Counting the bound states of the Woods–Saxon well of radius 8

In the continuum in three dimensions, H = −∇² + V(r) (ħ = 1, mass ½), with V(r) = −3/(1 + e^(r − 8)). For E = 0, −1 and −2, limit the number N(ℓ) of levels below E with angular momentum ℓ, and the total Σ(2ℓ + 1)N(ℓ).

Limits and their constants are rounded outwards to the digits shown (lower ones down, upper ones up), before being turned into whole counts. The tables' limits and the percentages come from the printed numbers.

In t = ln r, N(ℓ) counts the levels of −d²/dt² − q below −λ², where λ = ℓ + ½ and q = r²(E − V). At E = 0, q = 3r²/(1 + e^(r − 8)), which peaks at r ≈ 7.1. As q ≤ 107.53 ≤ 10.5², only ℓ ≤ 9 can count (Hardy). Each nodal interval needs its own share of ∫q₊^p dt, where q₊ = max(q, 0) (Bargmann for p = 1, otherwise Glaser–Martin–Grosse–Thirring):
∫q₊ dt ≈ 100.93, times 1/2, gives N ≤ 50.47/λ
∫q₊² dt ≈ 6842.1, times 3/16, gives N ≤ 1283/λ³
∫q₊⁴ dt ≈ 5.2144×10⁷, times 945/8192, gives N ≤ 6016000/λ⁷
∫√q₊ dt ≈ 16.258, times 2/π, gives N ≤ 10.36, as V is monotonic (Calogero–Cohn)
Solvable wells in t, with y ∝ r^b, give both limits. Morse's c + A(2y − y²) has ⌈(√A − √(λ² − c))/|b| − ½⌉ levels. Pöschl and Teller's c + Ay/(1 + y)² has ⌈(√(A + b²/4) − 2√(λ² − c))/b − ½⌉ levels. A negative count means none. Interval arithmetic proves:
(a) Aimed at ℓ = 6, y = (r/7.1)² allows q ≥ −18.22 + 120(2y − y²), so N ≥ ⌈4.977 − √(λ² + 18.22)/2⌉.
(b) Aimed at ℓ = 0, y = (r/7.4)² allows q ≥ −0.02 + 83(2y − y²), so N ≥ ⌈4.055 − √(λ² + 0.02)/2⌉.
(c) Aimed at ℓ = 6, y = (r/6.6)⁶ allows q ≤ 30.96 + 360y/(1 + y)², so N ≤ ⌈2.702 − √(λ² − 30.96)/3⌉ for λ² > 30.96.
(d) Aimed at ℓ = 0, y = (r/6.4)^(5/2) allows q ≤ 0.07 + 440y/(1 + y)², so N ≤ ⌈7.906 − 4√(λ² − 0.07)/5⌉.
The table has the three integral limits that depend on λ, which are to be rounded down, and the lettered ones, which are to be rounded up. Then come the range that all the limits prove, Calogero and Cohn's included, and the true N from a validated node count.
ℓ | p=1 | p=2 | p=4 | (a) | (b) | (c) | (d) | proved | N
0 | 100.94 | 10300 | 771000000 | 2.82 | 3.79 | none | 7.57 | 4–8 | 5
1 | 33.7 | 381 | 353000 | 2.71 | 3.30 | none | 6.73 | 4–7 | 4
2 | 20.2 | 82.2 | 9860 | 2.50 | 2.80 | none | 5.92 | 3–6 | 4
3 | 14.5 | 29.93 | 936 | 2.21 | 2.30 | none | 5.12 | 3–6 | 3
4 | 11.3 | 14.1 | 161 | 1.87 | 1.80 | none | 4.32 | 2–5 | 3
5 | 9.18 | 7.72 | 39.6 | 1.49 | 1.30 | none | 3.52 | 2–4 | 2
6 | 7.77 | 4.68 | 12.3 | 1.08 | 0.80 | 1.59 | 2.72 | 2 | 2
7 | 6.73 | 3.05 | 4.51 | 0.66 | 0.30 | 1.03 | 1.91 | 1–2 | 1
8 | 5.94 | 2.09 | 1.88 | 0.22 | −0.20 | 0.57 | 1.11 | 1 | 1
9 | 5.32 | 1.50 | 0.87 | −0.24 | −0.70 | 0.14 | 0.31 | 0 | 0
The total, 165, is bracketed by 4 + 12 + 15 + 21 + 18 + 22 + 26 + 15 + 17 = 150 and 8 + 21 + 30 + 42 + 45 + 44 + 26 + 30 + 17 = 263. For ℓ ≤ 9, Bargmann alone allows 956, and all the integrals 441. Numerically, as λ rises from ½, N drops at λ ≈ 1.2712, 3.0562, 4.9543, 6.9993 and 9.2335. These have Σλ ≈ 25.5145 and Σλ³ ≈ 1282.33, which are 51% and 99.9% of their Lieb–Thirring limits, 50.47 and 1283.

At E = −1, q = 3r²/(1 + e^(r − 8)) − r², which peaks at r ≈ 6.5 and vanishes at 8.69. As q ≤ 61.38 ≤ 8.5², only ℓ ≤ 7 can count. The integrals are about 51.229, 2010.1, 5043000 and 10.791, so N ≤ 25.62/λ, 376.9/λ³, 581800/λ⁷ and 6.87.
(a) Aimed at ℓ = 0, y = (r/6.5)^(5/2) allows q ≥ 59(2y − y²), so N ≥ ⌈2.572 − 2λ/5⌉.
(b) Aimed at ℓ = 5, y = (r/6.2)⁶ allows q ≤ 20.11 + 176y/(1 + y)², so N ≤ ⌈1.767 − √(λ² − 20.11)/3⌉ for λ² > 20.11.
(c) Aimed at ℓ = 0, y = (r/5)³ allows q ≤ 0.21 + 304y/(1 + y)², so N ≤ ⌈16/3 − 2√(λ² − 0.21)/3⌉.
ℓ | p=1 | p=2 | p=4 | (a) | (b) | (c) | proved | N
0 | 51.3 | 3020 | 74500000 | 2.37 | none | 5.20 | 3–6 | 3
1 | 17.1 | 112 | 34100 | 1.97 | none | 4.39 | 2–5 | 3
2 | 10.3 | 24.2 | 954 | 1.57 | none | 3.70 | 2–4 | 2
3 | 7.32 | 8.80 | 90.5 | 1.17 | none | 3.03 | 2–4 | 2
4 | 5.70 | 4.14 | 15.6 | 0.77 | 1.65 | 2.35 | 1–2 | 1
5 | 4.66 | 2.27 | 3.83 | 0.37 | 0.71 | 1.68 | 1 | 1
6 | 3.95 | 1.38 | 1.19 | −0.03 | 0.20 | 1.02 | 0–1 | 1
7 | 3.42 | 0.90 | 0.44 | −0.43 | −0.23 | 0.35 | 0 | 0
The total, 69, is bracketed by 3 + 6 + 10 + 14 + 9 + 11 = 53 and 6 + 15 + 20 + 28 + 18 + 11 + 13 = 111.

At E = −2, q = 3r²/(1 + e^(r − 8)) − 2r², which peaks at r ≈ 5.7 and vanishes at 7.31. As q ≤ 23.62 ≤ 5.5², only ℓ ≤ 4 can count. The integrals are about 19.151, 287.83, 106650 and 6.5473, so N ≤ 9.576/λ, 53.97/λ³, 12310/λ⁷ and 4.17.
(a) Aimed at ℓ = 0, y = (r/5.4)^(5/2) allows q ≥ −0.03 + 21(2y − y²), so N ≥ ⌈1.333 − 2√(λ² + 0.03)/5⌉.
(b) Aimed at ℓ = 3, y = (r/5.3)⁶ allows q ≤ 6.75 + 76y/(1 + y)², so N ≤ ⌈1.037 − √(λ² − 6.75)/3⌉ for λ² > 6.75.
(c) Aimed at ℓ = 0, y = (r/4.6)³ allows q ≤ 0.13 + 108y/(1 + y)², so N ≤ ⌈3.000 − 2√(λ² − 0.13)/3⌉.
ℓ | p=1 | p=2 | p=4 | (a) | (b) | (c) | proved | N
0 | 19.2 | 432 | 1580000 | 1.12 | none | 2.77 | 2–3 | 2
1 | 6.39 | 15.992 | 721 | 0.72 | none | 2.03 | 1–3 | 1
2 | 3.84 | 3.46 | 20.2 | 0.33 | none | 1.36 | 1–2 | 1
3 | 2.74 | 1.26 | 1.92 | −0.07 | 0.26 | 0.68 | 0–1 | 1
4 | 2.13 | 0.60 | 0.33 | −0.47 | −0.18 | 0.01 | 0 | 0
The total, 17, is bracketed by 2 + 3 + 5 = 10 and 3 + 9 + 10 + 7 = 29.